Bosons with three-body repulsion on the square tube at filling 1/2

Each site of the infinite square tube (four legs, joined by a ring of rungs at every step) holds any number of bosons, n = b†b. A site has 2 leg bonds and 2 rung bonds.
H = −Σ_leg K_ij − Σ_rung K_ij + Σ u_i, with K_ij = b_i†b_j + h.c. and u = ½n(n − 1) + (4/3)n(n − 1)(n − 2).
Bound e, the lowest energy per site at mean density ⟨n⟩ = 1/2.

Bounds and percentage ranges are rounded outwards (lower ends down, upper ends up), and the tail's coefficients down. Gaps and other percentages come from the printed numbers.

Anderson's bound writes H as a sum of overlapping cluster Hamiltonians h, each at least its lowest level. A chemical potential handles the density: replacing u by v = u + 4n shifts e by 2. Each h conserves N = Σ n, so small N can be diagonalized (levels at or near the minimum are rounded down, to certified floors). For the tail of large N, h is bounded by a sum of one-site floors, since ±K_ij ≤ n_i + n_j.
A leg bond has h = −K₁₂ + ¼(v₁ + v₂). On |1, 1⟩, |2, 0⟩ (symmetrized) it is [2, −2; −2, 9/4]. For N = 0…2 the lowest levels are 0, −0.0001, 0.121. For whole n the floor is (1/3)n³ − 0.875n² + (13/24)n ≥ 0 on each end, so h ≥ 0 for all N.
A rung bond has the same h as a leg bond.
So e ≥ −2 − 0.0001 − 0.0001 ≥ −2.001.

For the star of bonds around a site, let h be 0.54u + 1.76n at the centre, plus the mean of 0.23u + 0.87n − K over its 2 leg neighbours, plus the mean of 0.23u + 0.87n − K over its 2 rung neighbours. For N = 0…5 the lowest levels are 0, −0.102, −0.1642, −0.1636, −0.09, 0.064, and none is below 0.311 from there to N = 9. For whole n the floor is 0.72n³ − 1.89n² + 0.93n ≥ 0.3n − 0.54 on the centre, (23/150)n³ − 0.4025n² + 0.18416n ≥ 0.3n − 0.61502 on each of 2 tips and (23/150)n³ − 0.4025n² + 0.18416n ≥ 0.3n − 0.61502 on each of 2 tips, so h ≥ 0.3N − 3.00008, which is at least −0.0001 from N = 10 on. The stars add up to H with u replaced by u + 3.5n, so e ≥ −1.75 − 0.1642 ≥ −1.915.

Trial states bound e from above. The best Gutzwiller product of one-site states that was found has probabilities P(0), P(1), … ≈ 0.579, 0.346, 0.072, 0.003, <0.001, … with |⟨b⟩| = 0.70. From its unrounded amplitudes, on-site energy 0.111 and hopping −1.95 give e ≤ −1.839. Products of clusters of 2 sites, holding 1/2 of the rung bonds, give −1.841. Matrix-product states of bond dimension 2, 4, 8 and 12 give −1.854, −1.857, −1.859 and −1.860.

In the table, a cluster's bonds first have equal weights within a class, each with its share of its ends. Then each u, n and bond gets its own weight. The chemical potential is optimized for every entry. Sectors up to the listed N are certified one by one, on symmetric states, which hold the lowest level by Perron–Frobenius. A double star is a bond and every bond that touches it. 'With all neighbours' adds every adjacent site, and all bonds among them. An asterisk means that the tail's floor is reached, so a higher N could do better. Gaps from the reweighted bounds to −1.860 are relative to T = 1.96, the size of the hopping energy in the matrix-product state.
clusters | sites | N ≤ | states in the largest sector | e ≥ (equal) | e ≥ (reweighted) | gap | seconds
bonds | 2, 2 | 24 | 13 | −2.001 | −2.001 | 7.2% | 0.3
4-rings | 4, 4 | 6 | 24 | −1.943 | −1.943 | 4.2% | 0.2
stars | 5 | 10 | 336 | −1.915 | −1.914 | 2.8% | 0.7
two 4-rings on one bond | 6, 6, 6 | 10 | 1512 | −1.913 | −1.911 | 2.6% | 3
double stars | 8, 8 | 16 | 42271 | −1.899 | −1.895 | 1.8% | 39
bonds with all neighbours | 8, 8 | 16 | 62997 | −1.897 | −1.895 | 1.8% | 70
sections 2 sites long | 8 | 12 | 3460 | −1.898* | −1.898 | 1.9% | 0.5

Once averaged over the lattice's symmetries, a state has the same ⟨n⟩, ⟨u⟩ and ⟨K⟩ throughout each class, and reweighting exploits that. The optimum of the equally weighted bonds with all neighbours has these uncertified averages:
part | averages | its best share of the class's u or K
α: 2 sites of degree 4 | ⟨n⟩ = 0.50, ⟨u⟩ = 0.082 | 0.25
β: 2 sites of degree 1 | ⟨n⟩ = 0.49, ⟨u⟩ = 0.071 | 0.04
γ: 4 sites of degree 2 | ⟨n⟩ = 0.50, ⟨u⟩ = 0.077 | 0.11
1 leg bond α–α | ⟨K⟩ = 0.98 | 0.21
2 leg bonds α–β | ⟨K⟩ = 0.98 | 0.17
4 rung bonds α–γ | ⟨K⟩ = 0.99 | 0.36
2 leg bonds γ–γ | ⟨K⟩ = 1.00 | 0.06
δ: 2 sites of degree 4 | ⟨n⟩ = 0.50, ⟨u⟩ = 0.082 | 0.37
ε: 4 sites of degree 2 | ⟨n⟩ = 0.50, ⟨u⟩ = 0.076 | 0.16
ζ: 2 sites of degree 2 | ⟨n⟩ = 0.50, ⟨u⟩ = 0.075 | 0.07
1 rung bond δ–δ | ⟨K⟩ = 0.98 | 0.29
4 leg bonds δ–ε | ⟨K⟩ = 0.99 | 0.56
2 rung bonds δ–ζ | ⟨K⟩ = 0.98 | 0.24
2 rung bonds ε–ε | ⟨K⟩ = 0.99 | 0.08
1 rung bond ζ–ζ | ⟨K⟩ = 0.99 | 0.03
After reweighting, ⟨u⟩ = 0.081 on sites, ⟨K⟩ = 0.99 on leg bonds and ⟨K⟩ = 0.99 on rung bonds. Leaving the weights of n, of u or of the bonds unoptimized gives −1.896, −1.896 or −1.897. With all weights free, also making equivalent sites agree on every P(n) up to n = 4 adds nothing visible. Thus −1.895 ≤ e ≤ −1.860, and the Gutzwiller bound is too high by 1.0% to 2.9% of T.

With the hopping scaled by s, using reweighted sections 2 sites long:
s | e ≥ | Gutzwiller e ≤ | its largest |⟨b⟩|
1/4 | −0.433 | −0.402 | 0.68
1/2 | −0.915 | −0.872 | 0.69
3/4 | −1.405 | −1.353 | 0.70
5/4 | −2.392 | −2.328 | 0.70
3/2 | −2.888 | −2.819 | 0.70
2 | −3.881 | −3.805 | 0.70
As e is concave in s, the true hopping energy at s = 1 is at least (−3.881 + 1.86)/1 = −2.021 and at most (−1.86 + 0.433)/0.75 < −1.902.